Deep tunnelling of CF₃ in 1-chloro-1,1,2,2,2-pentafluoroethane

The CF₃ group of 1-chloro-1,1,2,2,2-pentafluoroethane (SMILES FC(F)(F)C(F)(F)Cl) turns about its C–C bond. In cm⁻¹, on 2π-periodic functions,

H = −0.307 d²/dφ² + V, V = 1877(1 − cos 3φ)/2 + 10(1 − cos 6φ)/2.

V was fitted to MP2/def2-TZVP energies along a relaxed scan, and F = 0.307 comes from the reduced moment of inertia; the rounded numbers define H.

The ground state, of energy E₀, has period 2π/3. The lowest level whose state gains a phase exp(2πi/3) over that angle lies higher by δ. Bound δ without subtracting two energies. All claims are about this model, not about experiment.

Bounds on E₀, δ and the integrals M and R are rounded outwards (lower ones down, upper ones up), but the tabulated q± and ψ± to the nearest. Ratios, percentages and bounds on δ come from the printed numbers.

Put θ = 3φ, let ψ be the ground state, and write M = ∫ψ² dθ and R = ∫ψ⁻² dθ over one period. Write the other state as fψ, with f(θ + 2π) = exp(2πi/3)f(θ). Then δ = min 2.763∫ψ²|f′|²/∫ψ²|f|². Over any period f changes by √3|f|, so by Cauchy–Schwarz 3|f|² ≤ R∫ψ²|f′|², and δ ≥ 8.289/(MR). Since 4·10 < 1877, V rises all the way from θ = 0 to π, and ψ falls. Now try f = 1 + (exp(2πi/3) − 1)t, with t(θ) = R⁻¹∫₀^θ ψ⁻². It has |f|² = 1 − 3t(1 − t), and ψ²t ≤ θ/R up to π, so ∫ψ²|f|² ≥ M − 3π²/R and δ ≤ 8.289/(MR − 3π²).

A rough E₀ is enough. With c = cos θ, exp(13.04c) has local energy 478.6751 − 902.4705c + 459.8249c² ≥ 35.86, which is Barta's lower bound. The state cos^52(θ/2) has ⟨c⟩ = 52/53 and energy 2.763·52²/412 + 1877/106 + 10·105/(53·54) ≈ 18.134 + 17.708 + 0.367. So 35.86 ≤ E₀ ≤ 36.21.

Start at the barrier top with ψ = 1, ψ′ = 0, and follow ψ″ = qψ, q = (V − E₀)/2.763, into the well. By Sturm's comparison a larger q makes ψ larger. On 6 steps of 30°, use q₊ = (max V − 35.86)/2.763 or q₋ = (min V − 36.21)/2.763, with values of ψ± at each step's end:

θ | V | q₋ | q₊ | ψ₋ | ψ₊
180° to 150° | 1877.0 to 1753.8 | 621.6 | 666.4 | 234000 | 371000
150° to 120° | 1753.8 to 1415.3 | 499.1 | 621.8 | 2.97×10¹⁰ | 1.76×10¹¹
120° to 90° | 1415.3 to 948.5 | 330.2 | 499.2 | 4.49×10¹⁴ | 2.25×10¹⁶
90° to 60° | 948.5 to 476.8 | 159.4 | 330.3 | 4.07×10¹⁷ | 3.40×10²⁰
60° to 30° | 476.8 to 128.2 | 33.31 | 159.6 | 1.33×10¹⁹ | 3.09×10²³
30° to 0° | 128.2 to 0.0 | −13.11 | 33.43 | held | 1.02×10²⁵

The first entries are cosh(24.93π/6) and cosh(25.81π/6). ψ₋ is held constant from the step on which it would turn down, since the true ψ keeps rising. Integrating exactly, M ≤ 2∫ψ₊² ≤ 1.77×10⁴⁹ and R ≤ 2∫ψ₋⁻² ≤ 0.0803, which already proves δ ≥ 5.83×10⁻⁴⁸ cm⁻¹. The table refines the steps, and its starred rows use 36.2048 ≤ E₀ ≤ 36.2049, from 29 plane waves and a Schur complement.

steps | M | R | δ | upper/lower | time
6 | [2.16×10³⁸, 1.77×10⁴⁹] | [0.0774, 0.0803] | [5.83×10⁻⁴⁸, 4.96×10⁻³⁷] | 8.5×10¹⁰ | 1 ms
20 | [3.68×10⁴², 6.76×10⁴⁵] | [0.07747, 0.07773] | [1.57×10⁻⁴⁴, 2.91×10⁻⁴¹] | 1900 | 2 ms
100 | [7.74×10⁴³, 3.56×10⁴⁴] | [0.077481, 0.077503] | [3.00×10⁻⁴³, 1.39×10⁻⁴²] | 4.6 | 8 ms
500 | [1.41×10⁴⁴, 1.96×10⁴⁴] | [0.0774839, 0.0774937] | [5.45×10⁻⁴³, 7.59×10⁻⁴³] | 1.39 | 40 ms
2500 | [1.58×10⁴⁴, 1.74×10⁴⁴] | [0.0774847, 0.0774927] | [6.14×10⁻⁴³, 6.78×10⁻⁴³] | 1.10 | 200 ms
2500* | [1.590×10⁴⁴, 1.688×10⁴⁴] | [0.07749203, 0.07749252] | [6.33×10⁻⁴³, 6.73×10⁻⁴³] | 1.063 | 200 ms
20000* | [1.632×10⁴⁴, 1.645×10⁴⁴] | [0.077492240, 0.077492302] | [6.502×10⁻⁴³, 6.555×10⁻⁴³] | 1.0082 | 1.4 s

At 2500 steps the rough E₀ accounts for 36% of ln(upper/lower). In the end E₀ is known to 0.0001 cm⁻¹ and δ to 5.3×10⁻⁴⁵, or 0.82% of itself; subtraction would need both levels to 47 digits (uncertified, it gives 6.5291×10⁻⁴³). Half a tunnelling period of the CF₃ group in 1-chloro-1,1,2,2,2-pentafluoroethane is about 2.6×10³¹ s. Mathieu's deep-well formula 16.578·√(2/π)·s^(3/4)·exp(−4√s), with s = 1877/2.763 ≈ 679.334 and the term 10(1 − cos 6φ)/2 ignored, gives 9.28×10⁻⁴³, or 1.43 times the lower bound.

Gaps and ratios use the printed bounds unless stated. Intermediate decimals and uncertified values are each rounded from full precision. The final bounds are the row with 20000 steps, and the worked staircase is the first row.